Two strictly correlated electrons in a dome-shaped cloud with a super-Gaussian core

In continuous three-dimensional space, two electrons have a density ρ that is the sum of a part ∝ exp(−r³), holding 1, and a part ∝ √(1 − r²/16) for r < 4, holding 1. Pairs at distance d repel with w = exp(−d/5)/d. V is the least mean repulsion of any plan, a joint distribution of the two positions with density ρ.

Bounds on the repulsion are rounded outwards (lower ones down, upper ones up). Gaps come from the printed numbers.

The distance is at most r₁ + r₂, with equality on opposite sides of the centre. Its mean is therefore at most ∫rρ ≈ 1·0.8930 + 1·2.716 = 3.609, and as w is falling and convex, V ≥ w(∫rρ) ≥ 0.134. Convexity also makes it best to match small radii with large ones, since swapping partners brings two distances closer together whenever one pair has both larger radii. With N(r) the mean number within r, the optimal plan has N(r₁) = t and N(r₂) = 2 − t, for t uniform in (0, 1). The two radii meet at r = 1.39.

To bound its energy, cut t into K equal slices. Since w is convex, a pair's mean repulsion in a slice is at least w at its mean distance (Jensen), and at most the chord of w there, drawn across all distances that the positions' ranges allow (w at the least, if they are unbounded). For K = 5, with the chords from unrounded radii:
t | inner radius | outer radius | mean distance | repulsion ≥ | ≤
0 to 0.2 | 0 to 0.600 | 3.45 to ∞ | 0.4432 + 3.685 | 0.1060 | 0.1451
0.2 to 0.4 | 0.600 to 0.788 | 3.04 to 3.45 | 0.698 + 3.25 | 0.1150 | 0.1165
0.4 to 0.6 | 0.788 to 0.952 | 2.60 to 3.04 | 0.8702 + 2.825 | 0.1292 | 0.1311
0.6 to 0.8 | 0.952 to 1.13 | 2.02 to 2.60 | 1.0374 + 2.3242 | 0.1518 | 0.1556
0.8 to 1 | 1.13 to 1.39 | 1.39 to 2.02 | 1.246 + 1.667 | 0.1917 | 0.1994

Averaging over the slices, with the last upper bound standing for V in gap/V:
K | V ≥ | V ≤ | gap/V | time
1 | 0.134 | 0.546 | 296% | <0.01 s
2 | 0.137 | 0.197 | 43% | <0.01 s
5 | 0.13874 | 0.14954 | 7.8% | 0.01 s
20 | 0.13898 | 0.14011 | 0.81% | 0.05 s
100 | 0.138997 | 0.139100 | 0.074% | 0.2 s
500 | 0.1389984 | 0.1390092 | 0.0078% | 1 s

The dual certificate is the Kantorovich potential u, with u′(r) = w′(r + f), where f is the partner's radius, and u(∞) = 0. Then u(r₁) + u(r₂) − w(d) is greatest on the plan, where it equals 0.385, so V = ∫ρu − 0.385. Uncertified values:
r | N(r) | f | w(r + f) | u(r) | u(f)
0.21 | 0.009 | 3.94 | 0.105 | 0.375 | 0.115
0.37 | 0.051 | 3.80 | 0.104 | 0.367 | 0.122
0.54 | 0.150 | 3.56 | 0.107 | 0.359 | 0.133
0.7 | 0.299 | 3.25 | 0.115 | 0.352 | 0.148
0.83 | 0.450 | 2.94 | 0.125 | 0.344 | 0.165
0.95 | 0.598 | 2.60 | 0.138 | 0.337 | 0.186
1.1 | 0.770 | 2.12 | 0.163 | 0.326 | 0.222
1.2 | 0.867 | 1.77 | 0.186 | 0.317 | 0.255
1.5 | 1.051 | 1.305 | 0.203 | 0.283 | 0.305
2.3 | 1.289 | 1.05 | 0.153 | 0.208 | 0.330
3 | 1.579 | 0.805 | 0.123 | 0.162 | 0.346
3.6 | 1.868 | 0.516 | 0.107 | 0.131 | 0.361